Free energy of the Ising antiferromagnet on the square lattice with second neighbours

The infinite square lattice with second neighbours has a site at each integer (x,y). Sites that differ by (1,0) or (0,1) share a bond of type 1, and those that differ by (1,−1) or (1,1) share a bond of type 2. Each site has a spin + or −, and δᵢⱼ is 1 for equal spins and 0 otherwise. The Boltzmann weight has a factor (2/5)^δᵢⱼ for each bond of type 1 and (2/3)^δᵢⱼ for each bond of type 2. Up to a shift of the energy's zero, that is H = −ΣJσᵢσⱼ with βJ₁ = −0.458 and βJ₂ = −0.203. Bound κ = lim Z^(1/N), where Z sums these weights on a rectangle of N sites with free boundaries. The free energy per site is −kT ln κ.

Bounds are rounded outwards (lower ones down, upper ones up), and the gaps between them come from the printed numbers.

Let λₙ and μₙ be the growth factors of Z per row on an open strip and on a cylinder, with rows of n sites. Building Z column by column instead uses a matrix S that is symmetric, because the weights are mirror symmetric. Rayleigh's principle for S, with half of a strip as trial vector, gives κ^(n−m) ≥ λₙ/λₘ for odd m < n, and tr Sⁿ gives κⁿ ≤ μₙ for even n (Calkin–Wilf).

Each growth factor is the top eigenvalue of a transfer matrix T. Rows equivalent under spatial symmetry or exchanging + with − form one class. Entry (i, j) sums the weights of all rows of class j that can follow one of class i.

Strip of 1, on + alone: λ₁ = 7/5.
Strip of 2, on ++, +−: 1125T = [482 600; 240 680], so λ₂ = (581 + 3√17089)/1125 ≈ 0.86504.
Cylinder of 2, joined both ways round, on ++, +−: 50625T = [8356 18000; 2880 18100] has the characteristic factor x² − 26456x + 99403600, so μ₂ ≈ 0.43302.
Strip of 3, on +++, ++−, +−+: 253125T = [41012 63600 63000; 12720 73080 57000; 10080 45600 66200] maps (50, 41, 34) to (6800200, 5570280, 4624400), so 5570280/41 ≤ 253125λ₃ ≤ 4624400/34. Numerically, λ₃ ≈ 0.53705.
Cylinder of 3, on +++, ++−: 11390625T = [733096 2862000; 152640 2397600] maps (3, 2) to (7923288, 5253120), so 5253120/2 ≤ 11390625μ₃ ≤ 7923288/3. Numerically, μ₃ ≈ 0.23073.

Each eigenvalue lies between a Rayleigh quotient and the largest ratio (Tv)ᵢ/vᵢ of a positive vector (Collatz–Wielandt), and what follows uses those enclosures unrounded, or the exact values. The table skips some odd n, takes the best m, and gives the least gap so far in ln κ over the estimated entropy, Δ ≈ 0.596 per site.
n | m | κ ≥ | κ ≤ | gap/Δ | time
2 | 1 | 0.6178 | 0.6581 | 11% | <0.01 s
3 | 1 | 0.6193 | – | 10% | <0.01 s
4 | 3 | 0.6212 | 0.6238 | 0.70% | <0.01 s
5 | 3 | 0.6213 | – | 0.67% | <0.01 s
6 | 5 | 0.62136 | 0.62161 | 0.067% | <0.01 s
8 | 7 | 0.621366 | 0.621396 | 0.0081% | <0.01 s
10 | 9 | 0.6213666 | 0.6213703 | 0.0010% | <0.01 s
12 | 11 | 0.62136660 | 0.62136711 | 0.00014% | 0.03 s
14 | 13 | 0.621366604 | 0.621366676 | 1.9×10⁻⁵% | 0.1 s
16 | 15 | 0.621366604 | 0.621366615 | 3.0×10⁻⁶% | 0.8 s

Parity matters here: μ₃^(1/3) = 0.6133 is below κ.

Altogether −0.475834027 ≤ ln κ ≤ −0.475834008. With all weights raised to the powers 1 ∓ 0.0005, μ₁₆ gives κ ≤ 0.621699833 and κ ≤ 0.621033596. As ln κ is convex in that power, chords to κ ≥ 0.621366604 bound its slope, the mean log weight per site: −1.07229 ≤ ⟨ln w⟩ ≤ −1.07214. So the entropy has 0.59630 ≤ ln κ − ⟨ln w⟩ ≤ 0.59646.